Building a superpotential for a Coulomb, logarithmic and linear potential for bottomonium, one function at a time

In the continuum in three dimensions, H = −0.2∇² + V(r), in GeV and GeV⁻¹, for two quarks of mass 5, with V(r) = −0.25/r + 0.4 ln r + 0.1r. Bound the lowest level E with ℓ = 2 and with ℓ = 4 by factorizing H. Errors are relative to the kinetic energy.

Bounds are rounded outwards (lower ones down, upper ones up). Errors come from the printed numbers, unless stated otherwise.

For ℓ = 2 and any φ(r), let A = d/dr − 3/r + φ. On reduced radial functions H = 0.2A†A + L, where L = V + 0.2(φ′ + 6φ/r − φ²), so E ≥ inf L (Barta), as A†A ≥ 0. If the solution of Au = 0 has a finite norm and energy, it gives the upper bound ⟨L⟩. Maximizing inf L is a convex problem. Of 32 candidate terms, each step adds the one that does best and can be rounded and proved in interval arithmetic, with near ties going to the shorter formula. A few of the others, picked by rank, are compared with it, using unrounded and uncertified optima. The tables give each step's bounds, L at a few radii, and the time to round and prove the lower bound. Errors are measured from the middle of the node count's interval.

1. Alone, √(2 + r) leaves an error of 6.6%. Using a constant instead would make it 2.3 times as large, and using 1/(10 + r) instead would make it 3.2 times as large. With φ = 0.66√(2 + r), L = −0.25/r − 0.17424 + 0.01288r + 0.792√(2 + r)/r + 0.4 ln r + 0.066/√(2 + r) ≥ 0.825, tightest at r ≈ 2.3. Here u = r³ exp(−0.44(2 + r)^(3/2)).
2. Adding r e^(−0.1r) removes 92% of the error. That gain would be 99% as large with r/√(25 + r²), 28% with √r and under 1% with 1/r. With φ = 0.39√(2 + r) + 0.2923r e^(−0.1r), L = −0.25/r − 0.06084 + 0.06958r + 0.468√(2 + r)/r + 0.4 ln r − 0.0455988r√(2 + r)e^(−0.1r) + 0.40922e^(−0.1r) − 0.005846r e^(−0.1r) + 0.039/√(2 + r) − 0.017087858r²e^(−0.2r) ≥ 0.8482, tightest at r ≈ 1.8 and 4.1. Here u = r³ exp(−0.26(2 + r)^(3/2) + 29.23e^(−0.1r) + 2.923r e^(−0.1r)).
3. Adding r/(0.25 + r²) removes 89% of the error. That gain would be 87% as large with 1/(0.5 + r), 35% with a constant and under 1% with 1/r. With φ = 0.537√(2 + r) + 0.1772r e^(−0.1r) − 0.2386r/(0.25 + r²), φ′ = 0.2685/√(2 + r) + 0.01772(10 − r)e^(−0.1r) + 0.9544(1 + 2r)(2r − 1)/(1 + 4r²)² and L ≥ 0.84988, tightest at r ≈ 1.5 and 2.9.
4. Adding 1/(2 + r) removes 70% of the error. That gain would be 93% as large with √r. With φ = 0.707√(2 + r) + 0.0636r e^(−0.1r) − 0.1715r/(0.25 + r²) − 0.74177/(2 + r), φ′ = 0.3535/√(2 + r) + 0.00636(10 − r)e^(−0.1r) + 0.686(1 + 2r)(2r − 1)/(1 + 4r²)² + 0.74177/(2 + r)² and L ≥ 0.850029, tightest at r ≈ 1.2, 2.2 and 3.8.
5. Adding r/√(0.25 + r²) removes 63% of the error. That gain would be 80% as large with r e^(−4r²). With φ = 0.706√(2 + r) + 0.042r e^(−0.1r) − 0.068r/(0.25 + r²) − 1.2653/(2 + r) + 0.122913r/√(0.25 + r²), φ′ = 0.353/√(2 + r) + 0.0042(10 − r)e^(−0.1r) + 0.272(1 + 2r)(2r − 1)/(1 + 4r²)² + 1.2653/(2 + r)² + 0.245826/(1 + 4r²)^(3/2) and L ≥ 0.850069, tightest at r ≈ 0.87, 2.0 and 3.5.

A validated node count gives 0.850092093 < E < 0.850092094, with a kinetic energy near 0.379.
step | lower | error | upper | error | L(0.9) | L(1.7) | L(2.4) | L(3.2) | L(5) | time
1 | 0.825 | 6.6% | 0.8521 | 0.53% | 1.055 | 0.843 | 0.826 | 0.847 | 0.928 | 10 ms
2 | 0.8482 | 0.50% | 0.850124 | 0.0084% | 0.8840 | 0.8484 | 0.8492 | 0.8492 | 0.8507 | 20 ms
3 | 0.84988 | 0.056% | 0.8500937 | 0.00042% | 0.85129 | 0.84990 | 0.84991 | 0.84992 | 0.85498 | 50 ms
4 | 0.850029 | 0.017% | 0.85009250 | 0.00011% | 0.850600 | 0.850053 | 0.850034 | 0.850043 | 0.850386 | 0.1 s
5 | 0.850069 | 0.0061% | 0.850092112 | 4.9×10⁻⁶% | 0.850074 | 0.850079 | 0.850080 | 0.850075 | 0.850495 | 0.3 s

Refitting without one term multiplies the final unrounded error by 28 (√(2 + r)), 130 (r e^(−0.1r)), 12 (r/(0.25 + r²)), 6.0 (1/(2 + r)) and 2.9 (r/√(0.25 + r²)). At step 5 the dual optimum (uncertified), the lowest-energy distribution that these terms can't rule out, puts probabilities 0.034, 0.639 and 0.327 at r ≈ 0.848, 1.99 and 3.54. Its ⟨r⟩ ≈ 2.46 and ⟨V⟩ ≈ 0.471 compare with the true 2.45 and 0.471.

For ℓ = 4, L = V + 0.2(φ′ + 10φ/r − φ²).

1. Alone, √(1 + r) leaves an error of 2.9%. Using a constant instead would make it 3.7 times as large, and using 1/(10 + r) instead would make it 5.6 times as large. With φ = 0.67√(1 + r), L = −0.25/r − 0.08978 + 0.01022r + 1.34√(1 + r)/r + 0.4 ln r + 0.067/√(1 + r) ≥ 1.219, tightest at r ≈ 3.5. Here u = r⁵ exp(−67(1 + r)^(3/2)/150).
2. Adding r/(100 + r²) removes 94% of the error. That gain would be 95% as large with r e^(−0.01r²). With φ = 0.42√(1 + r) + 16.56r/(100 + r²), L = −0.25/r − 0.03528 + 0.06472r + 0.84√(1 + r)/r + 0.4 ln r + 0.042/√(1 + r) − 2.78208r√(1 + r)/(100 + r²) + 36.432/(100 + r²) − 61.47072r²/(100 + r²)² ≥ 1.23037, tightest at r ≈ 2.7 and 4.3. Here u = r⁵ (100 + r²)^(−8.28) exp(−0.28(1 + r)^(3/2)).
3. Adding 1/(2 + r) removes 86% of the error. That gain would be 65% as large with √(2 + r). With φ = 0.707√(1 + r) + 2.6r/(100 + r²) − 0.9527/(2 + r), φ′ = 0.3535/√(1 + r) − 2.6(10 + r)(r − 10)/(100 + r²)² + 0.9527/(2 + r)² and L ≥ 1.230962, tightest at r ≈ 2.5 and 4.2.

A validated node count gives 1.231055198 < E < 1.231055199, with a kinetic energy near 0.421.
step | lower | error | upper | error | L(2) | L(2.8) | L(3.6) | L(4.6) | L(6) | time
1 | 1.219 | 2.9% | 1.23165 | 0.14% | 1.282 | 1.229 | 1.220 | 1.231 | 1.263 | 10 ms
2 | 1.23037 | 0.16% | 1.231067 | 0.0028% | 1.23304 | 1.23043 | 1.23059 | 1.23052 | 1.23786 | 30 ms
3 | 1.230962 | 0.022% | 1.23105542 | 0.000053% | 1.231168 | 1.230982 | 1.230995 | 1.230990 | 1.23208 | 70 ms

At step 3 the dual optimum (uncertified), the lowest-energy distribution that these terms can't rule out, puts probabilities 0.30 and 0.70 at r ≈ 2.5 and 4.2. Its ⟨r⟩ ≈ 3.69 and ⟨V⟩ ≈ 0.809 compare with the true 3.70 and 0.810.

These factorizations alone put the excitation energy between 0.38086 and 0.38099.